Weighted cluster bounds for the extended Hubbard model of poly(2,5-pyridinylene)

An infinite chain of C5H3N units is modelled by one π orbital on each of the sites A, C, D, E, F (carbon); B (imine nitrogen). Each cell's bonds, with the far end's cell offset in brackets, are of seven types:
  α: A–B, with t = 2.4
  β: A–F, with t = 2.4
  γ: B–C, with t = 2.4
  δ: C–D, with t = 2.4
  ζ: D–E, with t = 2.4
  θ: E–F, with t = 2.4
  ι: D–A(1), with t = 2.2
Coordination numbers are 3 for A and D, and 2 for B, C, E and F.

  H = Σ_bonds [−t T_ij + V q_i q_j] + Σ_sites [(U/2) q_i² + ε q_i],

with T_ij = Σ_σ (c†_iσ c_jσ + h.c.) and q_i = n_i − 1. Here V = 3 and U = 10; ε = 0 on A, C, D, E and F; ε = −1.2 on B. Energies are in eV. There is n = 1 electron per site, and e is the ground-state energy per site. How well do clusters of 2 to 7 sites bound e from below?

Bounds are rounded outwards (lower ones down, upper ones up), and levels are rounded down unless marked “about”. Unless stated otherwise, gaps and percentages come from the printed numbers.

Single bonds. Sharing each site's terms equally among its bonds writes H − μ Σ q_i, with μ = −1, as a sum of two-site operators h.
  α, 1 per cell (1 = A, 2 = B): h = −2.4 T_12 + 3 q_1 q_2 + (5/3) q_1² + 2.5 q_2² + (1/3) q_1 − 0.1 q_2. Its lowest level, with two electrons, is −4.2673.
  β, 1 per cell (1 = A, 2 = F): h = −2.4 T_12 + 3 q_1 q_2 + (5/3) q_1² + 2.5 q_2² + (1/3) q_1 + 0.5 q_2. Its lowest level, with two electrons, is −4.2543.
  γ, 1 per cell (1 = B, 2 = C): h = −2.4 T_12 + 3 q_1 q_2 + 2.5(q_1² + q_2²) − 0.1 q_1 + 0.5 q_2. Its lowest level, with two electrons, is −3.9274.
  δ, 1 per cell (1 = C, 2 = D): h = −2.4 T_12 + 3 q_1 q_2 + 2.5 q_1² + (5/3) q_2² + 0.5 q_1 + (1/3) q_2. Its lowest level, with two electrons, is −4.2543.
  ζ, 1 per cell (1 = D, 2 = E): the same h as β.
  θ, 1 per cell (1 = E, 2 = F): h = −2.4 T_12 + 3 q_1 q_2 + 2.5(q_1² + q_2²) + 0.5(q_1 + q_2). Its lowest level, with two electrons, is 1 − 0.2√601 ≥ −3.9031.
  ι, 1 per cell (1 = D, 2 = A): h = −2.2 T_12 + 3 q_1 q_2 + (5/3)(q_1² + q_2²) + (1/3)(q_1 + q_2). Its lowest level, with two electrons, is −4.2365.
A cell has ⟨Σ q_i⟩ = 0, so e ≥ [−4.2673 − 4.2543 − 3.9274 − 4.2543 − 4.2543 − 3.9031 − 4.2365]/6 ≥ −4.8496.

Upper bounds come from trial states. Uncorrelated sites, filled at random so as to minimize just the on-site terms, have energy 0. A Hartree–Fock state (local spins up to 0.30, hardly any net spin) gives e ≤ −1.5950. Matrix-product states of bond dimension 16, 40 and 100 give e ≤ −1.8306, −1.8747 and −1.8783. A gap is the distance from a lower bound to −1.8783, relative to the energy 1.8783 gained over the uncorrelated sites.

Anderson's clusters. Averaging a ground state over the lattice's symmetries keeps its energy and gives equivalent terms equal means. So if a cluster operator h has the same total coefficient, for each type of term, as one cell of H − μ Σ q_i, then 6e = ⟨h⟩, which is at least the lowest level λ of h over all sectors of particle number and Sᶻ. Each bound has its own best μ, and a cluster's means refer to a mixture of the lowest states of h with the right density. Several clusters (I, II, …) may share h, and then their λ add. In equal sharing, each of them counts once for every symmetric copy that it has per cell. The table gives the lower bound on e when each total is shared equally, and when the shares are optimized. Sites are named by position, so B1 is site B of cell 1.
row | sites | shape | bonds | largest sector | equal weights | optimized | gap | seconds
(a) | A0 B0 C0; A0 E0 F0; C0 D0 E0; C0 D0 A1 | path; path; path; path | 1α 1γ; 1β 1θ; 1δ 1ζ; 1δ 1ι | 9 | −2.9937 | −2.9020 | 55% | 0.2
(b) | C0 D0 E0 A1; A0 B0 C0 F0; A0 D0 E0 F0 | star; path; path | 1δ 1ζ 1ι; 1α 1β 1γ; 1β 1ζ 1θ | 36 | −2.6871 | −2.3394 | 25% | 0.3
(c) | B0 C0 D0 E0 A1; D0 A1 B1 E1 F1; A0 B0 C0 E0 F0 | tree; tree; path | 1γ 1δ 1ζ 1ι; 1α 1β 1θ 1ι; 1α 1β 1γ 1θ | 100 | −2.5409 | −2.2438 | 19% | 0.9
(d) | B0 C0 D0 E0 A1; D0 A1 B1 E1 F1; C0 D0 E0 F0 A1 | tree; tree; tree | 1γ 1δ 1ζ 1ι; 1α 1β 1θ 1ι; 1δ 1ζ 1θ 1ι | 100 | −2.7830 | −2.2467 | 20% | 0.9
(e) | A0 B0 C0 D0 E0 F0; C0 D0 E0 A1 B1 F1 | 6-ring; tree | 1α 1β 1γ 1δ 1ζ 1θ; 1α 1β 1δ 1ζ 1ι | 400 | −2.4477 | −2.1414 | 14% | 2
(f) | A0 B0 C0 D0 E0 F0 A1; D0 A1 B1 C1 D1 E1 F1 | 6-ring, one dangling site; 6-ring, one dangling site | 1α 1β 1γ 1δ 1ζ 1θ 1ι; 1α 1β 1γ 1δ 1ζ 1θ 1ι | 1225 | −2.1256 | −1.9664 | 4.7% | 4
With equal weights (d) loses to some smaller cluster.

Number the sites as listed, from 1. Row (a) has bonds α 12, γ 23 in I, β 13, θ 23 in II, δ 12, ζ 23 in III and δ 12, ι 23 in IV. In its certificate, at μ = −0.36, h is the sum over rows of the coefficient times the average of the operators.
operators | equal share | mean at equal shares (uncertified) | optimized coefficient, rounded
T_ij on δ bonds, total −2.4:
  III: T_12 | 1/2 | 0.57 | −1.22
  IV: T_12 | 1/2 | 0.58 | −1.18
q_i² on A, total 5:
  I: q_1² | 1/3 | 0.26 | 0.95
  II: q_1² | 1/3 | 0.26 | 0.89
  IV: q_3² | 1/3 | 0.42 | 3.16
q_i² on C, total 5:
  I: q_3² | 1/3 | 0.26 | 4.17
  III: q_1² | 1/3 | 0.07 | 0.03
  IV: q_1² | 1/3 | 0.07 | 0.8
q_i² on D, total 5:
  III: q_2² | 1/2 | 0.41 | 2.19
  IV: q_2² | 1/2 | 0.44 | 2.81
q_i² on E, total 5:
  II: q_2² | 1/2 | 0.21 | 0.92
  III: q_3² | 1/2 | 0.39 | 4.08
q_i q_j on δ bonds, total 3:
  III: q_1 q_2 | 1/2 | −0.05 | 0.88
  IV: q_1 q_2 | 1/2 | −0.04 | 2.12
q_i on A, total 0.36:
  I: q_1 | 1/3 | −0.03 | −0.47
  II: q_1 | 1/3 | 0.04 | 0.22
  IV: q_3 | 1/3 | 0.02 | 0.61
q_i on C, total 0.36:
  I: q_3 | 1/3 | −0.03 | −0.22
  III: q_1 | 1/3 | 0.004 | 0.08
  IV: q_1 | 1/3 | 0.001 | 0.5
q_i on D, total 0.36:
  III: q_2 | 1/2 | −0.002 | −0.06
  IV: q_2 | 1/2 | −0.03 | 0.42
q_i on E, total 0.36:
  II: q_2 | 1/2 | 0.01 | 0.2
  III: q_3 | 1/2 | −0.002 | 0.16
The terms that leave no choice add −2.4 T_12 − 2.4 T_23 + 5 q_2² + 3 q_1 q_2 + 3 q_2 q_3 − 0.84 q_2 on I; −2.4 T_13 − 2.4 T_23 + 5 q_3² + 3 q_1 q_3 + 3 q_2 q_3 + 0.36 q_3 on II; −2.4 T_23 + 3 q_2 q_3 on III; −2.2 T_23 + 3 q_2 q_3 on IV.
With 0, 1, 2, … electrons the lowest levels are about 17.65, 4.22, −2.97, −4.583, −3.67, 2.61, 14.59 on I; 12.03, 0.01, −5.274, −5.275, −4.93, 0.89, 13.59 on II; 10.00, 0.97, −3.928, −3.926, −3.73, 1.19, 10.36 on III; 10.36, 1.27, −3.631, −3.627, −2.53, 3.38, 13.42 on IV. The proved minima give e ≥ [−4.5834 − 5.2752 − 3.9285 − 3.6313]/6 ≥ −2.9031. A separate certificate, not shown, has less rounded coefficients, and its own minima over all particle numbers give −2.9020. Equal weights let ⟨q_3²⟩ in I exceed ⟨q_1²⟩ in IV by 0.19, and the optimum brings both to about 0.14.

Reweighting (a) gains 0.0917, or 8.2% of its gap at equal weights. By the unrounded bounds of separate runs, reweighting only q_i² gives 96% of that gain, only q_i gives 5%, only T_ij gives under 1% and only q_i q_j gives under 1%. Reweighting all but q_i² gives 5%, all but q_i gives 96%, all but T_ij gives over 99% and all but q_i q_j gives over 99%.

The gap 1.0237 of (a) splits among the terms of H by the difference of their uncertified means:
term | coefficient per site | mean in the bound | in the best trial state | part of the gap
T_ij on α bonds | −0.4 | 1.6049 | 1.1184 | 0.195
T_ij on β bonds | −0.4 | 1.3800 | 1.1170 | 0.105
T_ij on γ bonds | −0.4 | 0.9802 | 1.1899 | −0.084
T_ij on δ bonds | −0.4 | 0.8576 | 1.1198 | −0.105
T_ij on ζ bonds | −0.4 | 1.6894 | 1.1171 | 0.229
T_ij on θ bonds | −0.4 | 1.3745 | 1.1934 | 0.072
T_ij on ι bonds | −11/30 | 1.6892 | 0.5551 | 0.416
q_i² on B | 5/6 | 0.3709 | 0.3085 | −0.052
q_i² on C | 5/6 | 0.1437 | 0.3025 | 0.132
q_i² on D | 5/6 | 0.3828 | 0.3273 | −0.046
q_i² on F | 5/6 | 0.4069 | 0.2992 | −0.090
q_i q_j on α bonds | 0.5 | −0.2700 | −0.1460 | 0.062
q_i q_j on β bonds | 0.5 | −0.2098 | −0.1412 | 0.034
q_i q_j on γ bonds | 0.5 | −0.1009 | −0.1553 | −0.027
q_i q_j on δ bonds | 0.5 | −0.1043 | −0.1422 | −0.019
q_i q_j on ζ bonds | 0.5 | −0.2795 | −0.1412 | 0.069
q_i q_j on θ bonds | 0.5 | −0.2079 | −0.1509 | 0.029
q_i q_j on ι bonds | 0.5 | −0.2818 | −0.0661 | 0.108
Three smaller terms, not listed, make up −0.004.

Result: −1.9664 ≤ e ≤ −1.8783 eV, a gap of 4.7%. The lower bound comes from row (f), by a separate certificate that is not shown. The best mean-field energy found, −1.5950, is too high by 0.2833 to 0.3714.